Temple's bound for an excited level of H₈⁷⁺ as a piece of the face-centred cubic lattice

Nuclei 1–8, each of charge 1, are fixed at (0,1,1), (0,2,0), (0,2,2), (1,0,1), (1,1,0), (1,1,2), (2,1,1) and (2,2,2), in units of 2.5/√2. An electron in ℝ³, at distances r₁, …, r₈ from them, has H = −½Δ − 1/r₁ − … − 1/r₈ in atomic units. We enclose the lowest level E that transforms like x+z under Cs, about the centroid, from a trial function's mean ⟨H⟩ and variance σ².

Bounds are rounded outwards (lower ones down, upper ones up), and gaps come from the printed numbers. Each basis's ⟨H⟩ and Eckart's numerator are rounded up, and ρ and Eckart's denominator down.

The point group Cs makes the sites within {1,6}, {2,8} and {5,7} equivalent. The distances, which the sums use unrounded, are
site | to 1 | to 2 | to 3 | to 4 | to 5 | to 6 | to 7 | to 8 | others' charge/distance, summed
1 | 0 | 2.5 | 2.5 | 2.5 | 2.5 | 2.5 | 3.54 | 4.33 | 2.51
2 | 2.5 | 0 | 3.54 | 4.33 | 2.5 | 4.33 | 4.33 | 5 | 1.98
3 | 2.5 | 3.54 | 0 | 4.33 | 4.33 | 2.5 | 4.33 | 3.54 | 2.06
4 | 2.5 | 4.33 | 4.33 | 0 | 2.5 | 2.5 | 2.5 | 4.33 | 2.29
5 | 2.5 | 2.5 | 4.33 | 2.5 | 0 | 3.54 | 2.5 | 4.33 | 2.34

All trial functions below have E's symmetry. If ρ is at most the next level of that symmetry, then ⟨(H−E)(H−ρ)⟩ ≥ 0, so E ≥ ⟨H⟩ − σ²/(ρ − ⟨H⟩) once ⟨H⟩ < ρ. Birman–Schwinger with N Sturmian shells on each of the 8 sites and a bounded tail certifies these floors under the first three such levels:
N | lowest | second | third | time
2 | −5.57 | −5.55 | −5.55 | 30 ms
4 | −3.21 | −2.99 | −2.96 | 50 ms
6 | −2.95 | −2.55 | −2.43 | 0.2 s
8 | −2.92 | −2.48 | −2.35 | 1.0 s
10 | −2.907 | −2.463 | −2.328 | 10 s
So take ρ = −2.47.

As a first trial function u, add up
2e^(−0.15rᵢ²) + 10e^(−0.8rᵢ²) + 4e^(−5rᵢ²) for i = 1, and its negative for i = 6;
4e^(−0.8rᵢ²) + e^(−5rᵢ²) for i = 2, and its negative for i = 8;
e^(−0.15rᵢ²) + 6e^(−0.8rᵢ²) + 2e^(−5rᵢ²) for i = 5, and its negative for i = 7.
With T = −½Δ and V = T − H, normalized u has ⟨T⟩ = 0.876, ⟨V⟩ = 3.675, ‖Tu‖² = 1.952, 2⟨Tu,Vu⟩ = 8.656 and ⟨V²⟩ = 15.039. So ⟨H⟩ is in [−2.799, −2.798] and σ² = ‖Hu‖² − ⟨H⟩² ≈ 1.952 − 8.656 + 15.039 − 7.834, from unrounded integrals, is at most 0.501, which gives E ≥ −2.799 − 0.501/0.328 ≥ −4.33.

Now give each site Gaussians with exponents 0.015×2.5ʲ, j = 0–32 for s, 0–16 for p, 0–7 for d and 2–5 for f, and keep their combinations of that symmetry; the interval integrals take 79 s. Temple uses the Ritz vector, and Lehmann's bound is Temple's maximized over the basis, which grows in j or in angular momentum, whichever gives the smaller σ². The split is the percentage of σ² within 0.1 of a site, from 0.1 to 1, and beyond 1 (uncertified).
basis | size | ⟨H⟩ | σ² ≤ | split | Temple | Lehmann | its gap/(−E)
s, j≤4 | 15 | −2.804 | 0.532 | 35/49/16 | −4.40 | −4.23 | 49%
s, j≤7 | 24 | −2.841 | 0.328 | 65/18/17 | −3.73 | −3.61 | 27%
s, j≤11 | 36 | −2.843 | 0.138 | 35/24/41 | −3.22 | −3.17 | 11%
sp, j≤11 | 168 | −2.897 | 0.0479 | 88/5/7 | −3.01 | −3.00 | 3.6%
sp, j≤16 | 238 | −2.8976 | 0.0102 | 46/24/30 | −2.922 | −2.917 | 0.67%
spd, j≤16 | 390 | −2.8985 | 0.00466 | 92/3/5 | −2.910 | −2.910 | 0.40%
spd, j≤21 | 405 | −2.89856 | 0.000859 | 55/17/28 | −2.9006 | −2.9003 | 0.060%
spd, j≤26 | 420 | −2.898569 | 0.000458 | 17/31/52 | −2.89964 | −2.89940 | 0.029%
spdf, j≤26 | 528 | −2.898609 | 7.58×10⁻⁵ | 60/13/27 | −2.89879 | −2.89878 | 0.0059%
spdf, j≤32 | 546 | −2.8986098 | 3.48×10⁻⁵ | 13/29/58 | −2.898691 | −2.898676 | 0.0023%
In the last row Temple's bound is 3.48×10⁻⁵/0.429 ≈ 8.1×10⁻⁵ under ⟨H⟩, and beats the Sturmian floor −2.907.

Raising the top exponent from 34925 to 3.4×10⁶ divides σ² by 5.4 and lifts Temple's bound by 0.0094, while the unrounded ⟨H⟩ moves by 4×10⁻⁹. A missing cusp costs variance in proportion to (charge × ψ)² at the site. The best ψ has |ψ| = 0.37 at {1,6}, |ψ| = 0.16 at {2,8}, |ψ| < 0.0001 at {3}, |ψ| < 0.0001 at {4} and |ψ| = 0.25 at {5,7}, which, counting every site, predicts shares of 61%, 11%, <1%, <1% and 28%; within 0.1 of the sites, the row spd, j≤16 has 61%, 12%, <1%, <1% and 27%.

Leaving out some of the 546 functions moves the two unrounded bounds as follows:
left out | ⟨H⟩ rises by | Lehmann falls by
j>11 | 4.4×10⁻⁶ | 0.090
exponents up to 0.0375 | 2.9×10⁻⁸ | 3.3×10⁻⁷
p | 0.0011 | 0.018
d | 0.00035 | 0.0035
f | 4.0×10⁻⁵ | 0.00062
those on {1,6} | 0.030 | 0.034
those on {2,8} | 0.0065 | 0.022
those on {3} | 2.9×10⁻⁵ | 0.00044
those on {4} | 8.8×10⁻⁵ | 0.0014
those on {5,7} | 0.013 | 0.013

The second level's floor from N = 4, −2.99, is under E itself and can't serve as ρ. With ρ = −2.55 from N = 6, Temple's last gap would be 0.00010 in place of 8.1×10⁻⁵. Lehmann's method with two levels under ρ = −2.33 gives E ≥ −2.898660. Its floor for the second level of this symmetry, with the second Ritz value, puts that level in [−2.44785, −2.44761], which is [0.45075, 0.45105] above E. By Eckart's inequality, at most (⟨H⟩ − E)/(ρ − E) ≤ 5.1×10⁻⁵/0.428 ≤ 0.00012 of the last Ritz vector's squared norm lies outside the true state. Altogether −2.89866 ≤ E ≤ −2.8986098.